A particle in a wavy disc with the harmonics 2, 5 and 6

A hard wall follows (1.5ρ cos t, ρ sin t), with ρ = 1 − 0.1 cos 2t + 0.05 cos 5t + 0.02 cos 6t. Bound the lowest eigenvalue λ of the continuum −∇² inside.

Bounds, including those on the sums u and v, are rounded outwards (lower ones down, upper ones up). Percentages come from the printed bounds.

The area is 1.509675π, so Faber–Krahn gives λ ≥ 3.830. In polar coordinates, these two sums solve −∇²ψ = k²ψ exactly, for k = 1.96 and 2.02:

u = J₀(1.96r) + 0.02 J₁(1.96r) cos θ + 0.32 J₂(1.96r) cos 2θ − 0.21 J₃(1.96r) cos 3θ − 0.44 J₄(1.96r) cos 4θ + 2.7 J₅(1.96r) cos 5θ + 4.8 J₆(1.96r) cos 6θ + 17 J₇(1.96r) cos 7θ
v = J₀(2.02r) − 0.02 J₁(2.02r) cos θ + 0.3 J₂(2.02r) cos 2θ − 0.18 J₃(2.02r) cos 3θ − 0.28 J₄(2.02r) cos 4θ + 2.7 J₅(2.02r) cos 5θ + 4.5 J₆(2.02r) cos 6θ + 13 J₇(2.02r) cos 7θ

Along the part of the wall that symmetry doesn't repeat, with each term rounded to three decimals and left out if that gives zero:

t | r, θ | u on the wall | v on the wall
0° | 1.455, 0.0° | −0.206 + 0.008 + 0.154 − 0.059 − 0.050 + 0.094 + 0.042 + 0.031 = 0.014 | −0.239 − 0.007 + 0.145 − 0.054 − 0.035 + 0.107 + 0.046 + 0.029 = −0.008
15° | 1.363, 10.1° | −0.130 + 0.009 + 0.140 − 0.045 − 0.031 + 0.045 + 0.014 + 0.007 = 0.009 | −0.166 − 0.008 + 0.133 − 0.041 − 0.022 + 0.051 + 0.016 + 0.006 = −0.031
30° | 1.234, 21.1° | −0.007 + 0.010 + 0.103 − 0.019 − 0.003 − 0.012 − 0.010 − 0.009 = 0.053 | −0.045 − 0.009 + 0.099 − 0.018 − 0.002 − 0.014 − 0.011 − 0.008 = −0.008
45° | 1.230, 33.7° | −0.003 + 0.009 + 0.053 + 0.008 + 0.020 − 0.044 − 0.015 − 0.006 = 0.022 | −0.040 − 0.008 + 0.051 + 0.007 + 0.014 − 0.050 − 0.017 − 0.005 = −0.048
60° | 1.254, 49.1° | −0.028 + 0.007 − 0.020 + 0.037 + 0.029 − 0.020 + 0.008 + 0.011 = 0.024 | −0.065 − 0.006 − 0.019 + 0.034 + 0.021 − 0.023 + 0.009 + 0.011 = −0.038
75° | 1.181, 68.1° | 0.047 + 0.004 − 0.096 + 0.035 − 0.001 + 0.035 + 0.009 − 0.004 = 0.029 | 0.010 − 0.004 − 0.093 + 0.032 − 0.001 + 0.040 + 0.010 − 0.003 = −0.009
90° | 1.080, 90.0° | 0.157 − 0.121 − 0.018 − 0.008 = 0.010 | 0.121 − 0.117 − 0.013 − 0.009 = −0.018
105° | 1.081, 111.9° | 0.156 − 0.004 − 0.087 − 0.028 − 0.001 − 0.023 + 0.005 + 0.002 = 0.020 | 0.120 + 0.004 − 0.085 − 0.026 − 0.001 − 0.027 + 0.006 + 0.002 = −0.007
120° | 1.197, 130.9° | 0.031 − 0.007 − 0.019 − 0.033 + 0.025 + 0.016 + 0.006 − 0.008 = 0.011 | −0.007 + 0.007 − 0.019 − 0.031 + 0.018 + 0.019 + 0.007 − 0.008 = −0.014
135° | 1.320, 146.3° | −0.091 − 0.008 + 0.056 − 0.009 + 0.026 + 0.060 − 0.023 + 0.009 = 0.020 | −0.127 + 0.008 + 0.054 − 0.009 + 0.018 + 0.069 − 0.025 + 0.009 = −0.003
150° | 1.355, 158.9° | −0.122 − 0.008 + 0.110 + 0.023 − 0.004 + 0.018 − 0.017 + 0.017 = 0.017 | −0.158 + 0.008 + 0.105 + 0.021 − 0.003 + 0.021 − 0.019 + 0.015 = −0.010
165° | 1.325, 169.9° | −0.096 − 0.009 + 0.138 + 0.043 − 0.028 − 0.040 + 0.012 − 0.006 = 0.014 | −0.132 + 0.009 + 0.132 + 0.039 − 0.020 − 0.045 + 0.014 − 0.005 = −0.008
180° | 1.305, 180.0° | −0.077 − 0.010 + 0.145 + 0.048 − 0.035 − 0.058 + 0.023 − 0.015 = 0.021 | −0.114 + 0.009 + 0.139 + 0.044 − 0.025 − 0.067 + 0.025 − 0.014 = −0.003

A fine grid with a bound on the second derivative proves u ≥ 0.0057 and v ≤ −0.0018 on the whole wall. As v(0) = 1, a nodal domain of v lies inside, so λ ≤ 2.02² = 4.0804. If u were negative somewhere inside, that nodal domain would have the level 1.96², and so by Faber–Krahn an area of at least 1.505π. For r ≤ 0.1, |Jₘ(x)| ≤ (x/2)ᵐ/m! gives u ≥ J₀(0.196) − 0.004 > 0. The remaining area 1.499675π is too small. So u is positive, and by Barta λ ≥ 1.96² = 3.8416. Linear programs for the coefficients, which must leave a margin for the gaps in the grid, give:

highest order | lower | upper | gap/upper | time
0 | 2.73 | 5.12 | 47% | 0.2 s
1 | 2.93 | 4.96 | 41% | 0.2 s
2 | 3.53 | 4.37 | 19% | 0.3 s
4 | 3.59 | 4.24 | 15% | 0.4 s
7 | 3.89 | 4.05 | 4.0% | 0.6 s
11 | 3.944 | 4.000 | 1.4% | 0.9 s
17 | 3.962 | 3.981 | 0.48% | 1.4 s

The best lower bound, 3.962, beats Faber–Krahn by 3.4%.